Barta bounds for the 8hδ level of BLi⁷⁺ at R = 8

An electron in ℝ³ has H = −½Δ − 5/r_A − 3/r_B in atomic units, with A and B fixed 8 apart. With ξ = (r_A+r_B)/8 and η = (r_B−r_A)/8, 8hδ is ρ²e^(2iφ)f(ξ)g(η), in cylindrical ρ and φ, where f has 2 nodes and g has 3 nodes. We enclose its energy E without any integral.

Bounds are rounded outwards (lower ones down, upper ones up). Gaps come from the printed bounds.

For E = −(1/32)p², 2r_Ar_B(H−E) acts on fg as the sum of
X = −(ξ²−1)∂² − 6ξ∂ + p²(ξ²−1) − 64ξ and Y = −(1−η²)∂² + 6η∂ + p²(1−η²) − 16η.
X's third eigenvalue α and Y's fourth β grow with p and cancel at 8hδ, so α + β ≥ 0 at some p proves E ≥ −(1/32)p². Barta's inequality, applied between the nodes, keeps them within the ranges of Xf/f and Yg/g for trial functions with the right numbers of nodes. These ratios have poles unless Xf and Yg vanish at the nodes.

From below, take p = 4.02, t = (ξ−1)/(ξ+1) in [0,1), and f = (ξ+1)^(4.961) e^(−4.02ξ)h(t). Then Xf/f has the term (8.04×7.961 − 64)ξ ≥ 0.00644, and the rest is −54.7694 − 34.5335t − [t(1−t)²h″ + (3 − 8.158t − 10.922t²)h′]/h. Put h = (t−0.1882)(t−0.3826)exp(∫v dt) with v ≈ 0.8435 − 0.2366t, which makes Xf vanish at 0.1882 and 0.3826. That makes the rest
−33.5183 − 1.2961t + 3.6346t² − 2.9669t³ + 0.5111t⁴ − 0.0560t⁵,
whose turning and end values are −33.5183 at t = 0, −33.6596 at 0.25, −33.5482 at 0.72 and −33.6917 at 1. Adding the ξ term's 0.00644, α ≥ −33.686.
Put g = (η+0.407)(η−0.286)(η−0.748)exp(∫v dη) with v = ℓ + (η+0.407)(η−0.286)(η−0.748)(−0.04), where ℓ ≈ 1.3503 + 1.1396η − 0.2480η² has the least degree that makes Yg vanish at −0.407, 0.286 and 0.748. Then Yg/g = 16.1604 − 16η − 16.1604η² − (1−η²)(2.9618 + 2.6461η + 0.5971η² − 0.6195η³ − 0.0421η⁴ + 0.0178η⁵ + 0.0016η⁶) + 6η(1.3468 + 1.1479η − 0.2229η² − 0.04η³) − (−20.8035 − 10.5183η − 6.7832η² + 1.3878η³ + 0.24η⁴), the last bracket coming from differentiating the factor (η+0.407)(η−0.286)(η−0.748). That is
34.0022 − 0.0469η − 0.1253η² + 0.5403η³ + 0.1593η⁴ − 0.6374η⁵ − 0.0437η⁶ + 0.0178η⁷ + 0.0016η⁸,
whose turning and end values are 34.1202 at η = −1, 33.9271 at −0.70, 34.0051 at −0.11, 33.9909 at 0.27, 34.0208 at 0.70 and 33.8678 at 1. So β ≥ 33.867, α + β ≥ 0.181, and E ≥ −(1/32)(4.02)² ≥ −0.5051. Here and below, coefficients are shown rounded, but each step and value uses the exact ones.

From above, take p = 4, and f = (ξ+1)^(5) e^(−4ξ)h(t). Then Xf/f has the term (8×8 − 64)ξ = 0, and the rest is −55 − 35t − [t(1−t)²h″ + (3 − 8t − 11t²)h′]/h. Put h = (t−0.1907)(t−0.3854)exp(∫v dt) with v ≈ 0.9077 − 0.3800t, which makes Xf vanish at 0.1907 and 0.3854. That makes the rest
−34.2075 − 0.0415t + 2.2901t² − 4.6278t³ + 0.9786t⁴ − 0.1444t⁵,
whose turning and end values are −34.2075 at t = 0, −34.2077 at 0.009, −34.1260 at 0.35 and −35.7526 at 1. So α ≤ −34.125.
Put g = (η+0.407)(η−0.285)(η−0.748)exp(∫v dη) with v = ℓ + (η+0.407)(η−0.285)(η−0.748)(−0.059), where ℓ ≈ 1.3407 + 1.1278η − 0.2067η² has the least degree that makes Yg vanish at −0.407, 0.285 and 0.748. Then Yg/g = 16 − 16η − 16η² − (1−η²)(2.9238 + 2.7056η + 0.6692η² − 0.5446η³ − 0.1057η⁴ + 0.0200η⁵ + 0.0035η⁶) + 6η(1.3356 + 1.1400η − 0.1697η² − 0.059η³) − (−20.8104 − 10.2152η − 6.8862η² + 1.0923η³ + 0.354η⁴)
= 33.8867 − 0.4769η − 0.0193η² + 1.1395η³ + 0.0669η⁴ − 0.5646η⁵ − 0.1092η⁶ + 0.0200η⁷ + 0.0035η⁸,
whose turning and end values are 33.7106 at η = −1, 34.0085 at −0.40, 33.7613 at 0.40, 33.9482 at 0.97 and 33.9465 at 1. So β ≤ 34.009, α + β ≤ −0.116, and E ≤ −(1/32)(4)² ≤ −0.5000.

At p = 4.02, α's floor −33.686 becomes −37.59 with the node 0.1882 at 0.1782, −100.47 with the node 0.1882 at 0.1982, −111.23 with the node 0.3826 at 0.3726 and −37.44 with the node 0.3826 at 0.3926. At p = 4.02, β's floor 33.867 becomes 31.35 with the node −0.407 at −0.457, 25.04 with the node −0.407 at −0.357, 22.14 with the node 0.286 at 0.236, 26.89 with the node 0.286 at 0.336, 10.77 with the node 0.748 at 0.698, 18.14 with the node 0.748 at 0.798 and 33.851 without the coefficient −0.04. Without (ξ+1)^(4.961), Xf/f would fall like −39.88ξ and give no bound.

Tuning p, the nodes and the polynomials in the two exponents, of the listed degrees in t and η, gives these bounds on E. It starts from a fit to the finite-difference results below. The slack is how far the floors lie under α and β at the true p.
degrees | lower | upper | gap/(−E) | slack under α, β | time
2, 3 | −0.5031 | −0.5011 | 0.40% | 0.05, 0.06 | 0.1 s
2, 4 | −0.5028 | −0.5017 | 0.22% | 0.05, 0.03 | 0.1 s
3, 5 | −0.502229 | −0.502158 | 0.014% | 0.0009, 0.001 | 0.1 s
3, 6 | −0.502229 | −0.502164 | 0.013% | 0.0009, 0.001 | 0.2 s
4, 7 | −0.5022146 | −0.5022091 | 0.0011% | 0.0002, 0.0002 | 0.2 s
5, 9 | −0.50221140 | −0.50221094 | 9.2×10⁻⁵% | 6×10⁻⁶, 7×10⁻⁶ | 0.3 s

Finite differences, uncertified, give E ≈ −0.502211 and α = −β ≈ −33.92, with f vanishing at t ≈ 0.190 and 0.384 and g vanishing at η ≈ −0.407, 0.286 and 0.748.